Forces and potentials from energy bounds for ¹Σg⁺, ³Σu⁺ and ¹Σu⁺ in two electrons on four charges 2/3 (line with spacings R, 2R/3 and R, R = 2.5 bohr)

Two electrons move in the continuum around fixed point charges: X(1), X(2), X(3) and X(4) lie on a line in that order, with spacings R, 2R/3 and R, where R = 2.5. In atomic units Ĥ = h₁ + h₂ + 1/r₁₂, with h = −∇²/2 − (2/3)/r_X(1) − (2/3)/r_X(2) − (2/3)/r_X(3) − (2/3)/r_X(4). Energies omit the Coulomb energy among the centres, (4/9)/1.667 + 2·(4/9)/2.5 + 2·(4/9)/4.167 + (4/9)/6.667 ≈ 0.902. The point group is D∞h, of whose rotations about the z axis only multiples of 45° are used to sort the states. In each of the sectors ¹Σg⁺ (totally symmetric), ³Σu⁺ (transforming like z) and ¹Σu⁺, the levels are E₀ ≤ E₁ ≤ …, with each multiplet counted once. What does an enclosure of E₀ prove about the exact state?

Bounds are rounded outwards (lower ones and ρ down, upper ones up), and the factor 2λ + 2c − s is rounded up. Relative widths come from the printed numbers.

Certified lower bounds on the levels of h include −1.0408 (1σg), −0.7733 (1σu), −0.6084 (2σg) and −0.3869 (2σu). Their sums bound the levels of Ĥ, as the repulsion is positive. Bazley's projection, 1/r₁₂ ≥ (Q r₁₂ Q)⁻¹ with Q spanned by the pairs of 43 orbitals, restores part of it:

sector | some low configurations without repulsion | Bazley's E₀ ≥ | Bazley's E₁ ≥
¹Σg⁺ | (1σg)² −2.0816, 1σg 2σg −1.6492, (1σu)² −1.5466 | −1.6425 | −1.3440
³Σu⁺ | 1σg 1σu −1.8141, 1σg 2σu −1.4277, 1σu 2σg −1.3817 | −1.5409 | −1.2187
¹Σu⁺ | 1σg 1σu −1.8141, 1σg 2σu −1.4277, 1σu 2σg −1.3817 | −1.4460 | −1.2018

A normalized ψ of K correlated Gaussians has λ = ⟨Ĥ⟩ and r = (Ĥ − λ)ψ. Even with half its kinetic energy, h is certified to stay above −1.39. So with T the electrons' kinetic energy and any s > 0, Ĥ + c ≥ (T + s)/2 for c = 2.78 + s/2. Given ρ ≤ E₁ and μ ≥ ⟨r|(Ĥ + c)⁻¹|r⟩, the weighted Temple inequality bounds λ − E₀ by ε = μ(ρ + c)/(ρ − λ). Where Bazley's bound on E₀ is closer, ε is the distance to that. The part χ of ψ orthogonal to the exact state lies above ρ and has ⟨χ|Ĥ − E₀|χ⟩ ≤ ε, so ‖χ‖² ≤ b = ε/(ρ − λ) and ⟨χ|T|χ⟩ ≤ τ = 2ε + (2λ + 2c − s)b. By hydrogen's inequality ⟨χ|1/r|χ⟩ ≤ ‖χ‖‖∇χ‖, its 1/r₁₂ is at most √(bτ), and its Σ1/r over both electrons twice that. For an operator A ≥ 0, √⟨A⟩ obeys the triangle inequality, so the exact mean lies between the two values (√⟨ψ|A|ψ⟩ ± √⟨χ|A|χ⟩)², once the larger is divided by 1 − b. Each step is rounded outwards, with μ covering the rounding of λ, and each ± has one more unit in its last digit for the rounding of the root before it.

¹Σg⁺ has ρ = −1.344, s = 0.5 and c = 3.03. Some smaller bases give:

K | λ | μ | ε | b | τ | √(T in ψ) ± √τ | exact T
32 | −1.63364 | 0.000504 | 0.00294 | 0.0102 | 0.0294 | 0.786 ± 0.173 | [0.37, 0.93]
64 | −1.633822 | 5.60×10⁻⁵ | 0.000326 | 0.00113 | 0.00326 | 0.7865 ± 0.0572 | [0.53, 0.72]
128 | −1.6338397 | 4.75×10⁻⁶ | 0.0000277 | 9.56×10⁻⁵ | 0.000276 | 0.7866 ± 0.0168 | [0.592, 0.646]

At K = 256 (51 s), λ = −1.63384122 and μ = 4.95×10⁻⁷. Rounding up, ε = 0.00000288, b = 0.00000288/0.28984122 = 9.94×10⁻⁶, τ = 2·0.00000288 + 2.30·9.94×10⁻⁶ = 2.87×10⁻⁵ and √(bτ) = 1.69×10⁻⁵.

A | mean in ψ | its root ± √(bound in χ) | exact mean | relative width
T | 0.618697 | 0.78657 ± 0.00537 | [0.610, 0.628] | 2.9%
1/r₁₂ | 0.356114 | 0.59675 ± 0.00413 | [0.3511, 0.3611] | 2.8%
Σ1/r_X(1) | 0.713196 | 0.84451 ± 0.00583 | [0.703, 0.724] | 2.9%
Σ1/r_X(2) | 1.243294 | 1.11503 ± 0.00583 | [1.230, 1.257] | 2.2%

³Σu⁺ has ρ = −1.219, s = 0.5 and c = 3.03. Some smaller bases give:

K | λ | μ | ε | b | τ | √(T in ψ) ± √τ | exact T
32 | −1.53899 | 0.000403 | 0.00191 | 0.00597 | 0.0187 | 0.846 ± 0.138 | [0.50, 0.98]
64 | −1.539140 | 4.29×10⁻⁵ | 0.000243 | 0.000760 | 0.00238 | 0.8465 ± 0.0489 | [0.63, 0.81]
128 | −1.5391555 | 4.58×10⁻⁶ | 0.0000260 | 8.13×10⁻⁵ | 0.000255 | 0.8466 ± 0.0161 | [0.689, 0.745]

At K = 256 (42 s), λ = −1.53915701 and μ = 4.15×10⁻⁷. Rounding up, ε = 0.00000235, b = 0.00000235/0.32015701 = 7.35×10⁻⁶, τ = 2·0.00000235 + 2.49·7.35×10⁻⁶ = 2.31×10⁻⁵ and √(bτ) = 1.31×10⁻⁵.

A | mean in ψ | its root ± √(bound in χ) | exact mean | relative width
T | 0.716651 | 0.84655 ± 0.00482 | [0.708, 0.725] | 2.4%
1/r₁₂ | 0.251922 | 0.50192 ± 0.00363 | [0.2482, 0.2556] | 2.9%
Σ1/r_X(1) | 0.805496 | 0.89749 ± 0.00513 | [0.796, 0.815] | 2.4%
Σ1/r_X(2) | 1.075301 | 1.03697 ± 0.00513 | [1.064, 1.086] | 2.0%

¹Σu⁺ has ρ = −1.202, s = 0.5 and c = 3.03. Some smaller bases give:

K | λ | μ | ε | b | τ | √(T in ψ) ± √τ | exact T
32 | −1.44018 | 0.000767 | 0.00582 | 0.0245 | 0.0773 | 0.853 ± 0.280 | [0.32, 1.32]
64 | −1.440449 | 9.02×10⁻⁵ | 0.000692 | 0.00291 | 0.00919 | 0.8530 ± 0.0960 | [0.57, 0.91]
128 | −1.4404802 | 8.66×10⁻⁶ | 0.0000664 | 0.000279 | 0.000881 | 0.8530 ± 0.0298 | [0.67, 0.78]

At K = 256 (49 s), λ = −1.44048299 and μ = 8.17×10⁻⁷. Rounding up, ε = 0.00000627, b = 0.00000627/0.23848299 = 2.63×10⁻⁵, τ = 2·0.00000627 + 2.68·2.63×10⁻⁵ = 8.31×10⁻⁵ and √(bτ) = 4.68×10⁻⁵.

A | mean in ψ | its root ± √(bound in χ) | exact mean | relative width
T | 0.727643 | 0.85302 ± 0.00913 | [0.712, 0.744] | 4.4%
1/r₁₂ | 0.303053 | 0.55050 ± 0.00686 | [0.295, 0.311] | 5.3%
Σ1/r_X(1) | 0.758541 | 0.87094 ± 0.00969 | [0.741, 0.776] | 4.6%
Σ1/r_X(2) | 1.094843 | 1.04635 ± 0.00969 | [1.074, 1.116] | 3.8%

The total energy E is E₀ ∈ [λ − ε, λ] plus the centres' own [0.9022, 0.9023]. The virial theorem gives the force on a uniform stretch, −R dE/dR = E + ⟨T⟩:

state | E | E + ⟨T⟩ | dE/dR | the frame tends to
¹Σg⁺ | [−0.7317, −0.7315] | [−0.1217, −0.1035] | [0.0414, 0.0487] | shrink
³Σu⁺ | [−0.6370, −0.6368] | [0.0710, 0.0882] | [−0.0353, −0.0284] | expand
¹Σu⁺ | [−0.5383, −0.5381] | [0.1737, 0.2059] | [−0.083, −0.069] | expand

The exact means are ordered (with overlapping ones in braces) as follows.
T: ¹Σg⁺ < {³Σu⁺, ¹Σu⁺}
1/r₁₂: ³Σu⁺ < ¹Σu⁺ < ¹Σg⁺
Σ1/r_X(1): ¹Σg⁺ < ¹Σu⁺ < ³Σu⁺
Σ1/r_X(2): {³Σu⁺, ¹Σu⁺} < ¹Σg⁺